Consistent marginals for the spin-2 XX chain

Each site n ∈ ℤ has a spin Sₙ of length 2 (ħ = 1), and

H = Σₙ [SˣₙSˣₙ₊₁ + SʸₙSʸₙ₊₁].

Bound the ground-state energy per site, e, by requiring a cluster's density matrix to look translation invariant.

Gaps and percentages come from the printed, rounded numbers.

On S₁S₂S₃, sharing each term equally among its copies gives

K = (1/2) (Sˣ₁Sˣ₂ + Sʸ₁Sʸ₂ + Sˣ₂Sˣ₃ + Sʸ₂Sʸ₃),

whose translates add up to H. The lowest sectors of K begin at −√78/2 ≈ −4.4159 for total Sᶻ = 0 (19 states), −4.310 for ±1 (18) and −3.983 for ±2 (15). So e ≥ −4.4159 (bounds are verified and rounded outwards). Averaged over translations, the true state has the same reduced density matrix (marginal) on S₁S₂ and S₂S₃, and minimizing ⟨K⟩ under that condition raises the bound to −4.3980. To see what matters, each row below requires one more operator to have the same mean on all its copies in the cluster. Each was picked for its gain and simplicity, from up to 13 tried at that step.

operator | copies' means in the previous optimal density matrix | e ≥ | part of the full gain so far
(Sᶻₙ)² | 0.78, 0.96, 0.78 | −4.3981 | 99%

The multipliers of these conditions add terms that cancel between translates. Rounded, they give the certificate

K′ = 0.5 (Sˣ₁Sˣ₂ + Sʸ₁Sʸ₂) + 0.5 (Sˣ₂Sˣ₃ + Sʸ₂Sʸ₃) − 0.1 (Sᶻ₁)² + 0.2 (Sᶻ₂)² − 0.1 (Sᶻ₃)².

The lowest sectors of K′ begin at −4.39812 for total Sᶻ = 0, −4.324 for ±1 and −4.084 for ±2. So e ≥ −4.3982. The last row's −4.3981 uses the multipliers before rounding, and the full −4.3980 uses all the conditions, in separate certificates.

On S₁…S₄, equal shares give −4.3460, and equal marginals on S₁S₂S₃ and S₂S₃S₄ give −4.31591.

operator | copies' means in the previous optimal density matrix | e ≥ | part of the full gain so far
SˣₙSˣₙ₊₁ + SʸₙSʸₙ₊₁ | −4.43, −4.18, −4.43 | −4.3263 | 65%
(Sᶻₙ)² | 0.76, 0.94, 0.94, 0.76 | −4.31591 | 100%

Rounded, the multipliers of these conditions give

K″ = 0.25 (Sˣ₁Sˣ₂ + Sʸ₁Sʸ₂) + 0.5 (Sˣ₂Sˣ₃ + Sʸ₂Sʸ₃) + 0.25 (Sˣ₃Sˣ₄ + Sʸ₃Sʸ₄) − 0.05 (Sᶻ₁)² + 0.05 (Sᶻ₂)² + 0.05 (Sᶻ₃)² − 0.05 (Sᶻ₄)².

The lowest sectors of K″ begin at −4.3160 for total Sᶻ = 0, −4.282 for ±1 and −4.174 for ±2. So e ≥ −4.3160. The last row's −4.31591 uses the multipliers before rounding, in a separate certificate.

Matrix-product states of bond dimension χ give e ≤ −4.185 (χ = 2), −4.210 (χ = 4), −4.213 (χ = 8) and −4.214 (χ = 16 to 32). The best product state found has −4.000, so the correlation energy is about 0.214. The table's three lower bounds impose no condition, equal means for the terms of H, and equal marginals. The gap from the third to −4.214 is given relative to the correlation energy.

cluster | states | no condition | terms of H | marginals | gap | time
S₁S₂ | 25 | −4.691 | −4.691 | −4.691 | 223% | 0.4 s
S₁S₂S₃ | 125 | −4.4159 | −4.4159 | −4.3980 | 86% | 0.1 s
S₁…S₄ | 625 | −4.3460 | −4.3263 | −4.31591 | 48% | 0.8 s

Hence −4.31591 ≤ e ≤ −4.214. The lower bound comes from the marginals on S₁…S₄, by a separate certificate that is not printed. On S₁…S₄, operators outside H close 9% of the gap left at −4.3263.

uncertified mean | optimum on 3 spins | on 4 | trial state
SˣₙSˣₙ₊₁ + SʸₙSʸₙ₊₁ | −4.398 | −4.316 | −4.214
(Sᶻₙ)² | 0.874 | 0.902 | 0.935

The optimum has entropy under 0.01 bits on S₁S₂S₃ but 1.94 on S₁S₂, a drop that no translation-invariant state can have. On S₁…S₄ the drop is 2.0 bits.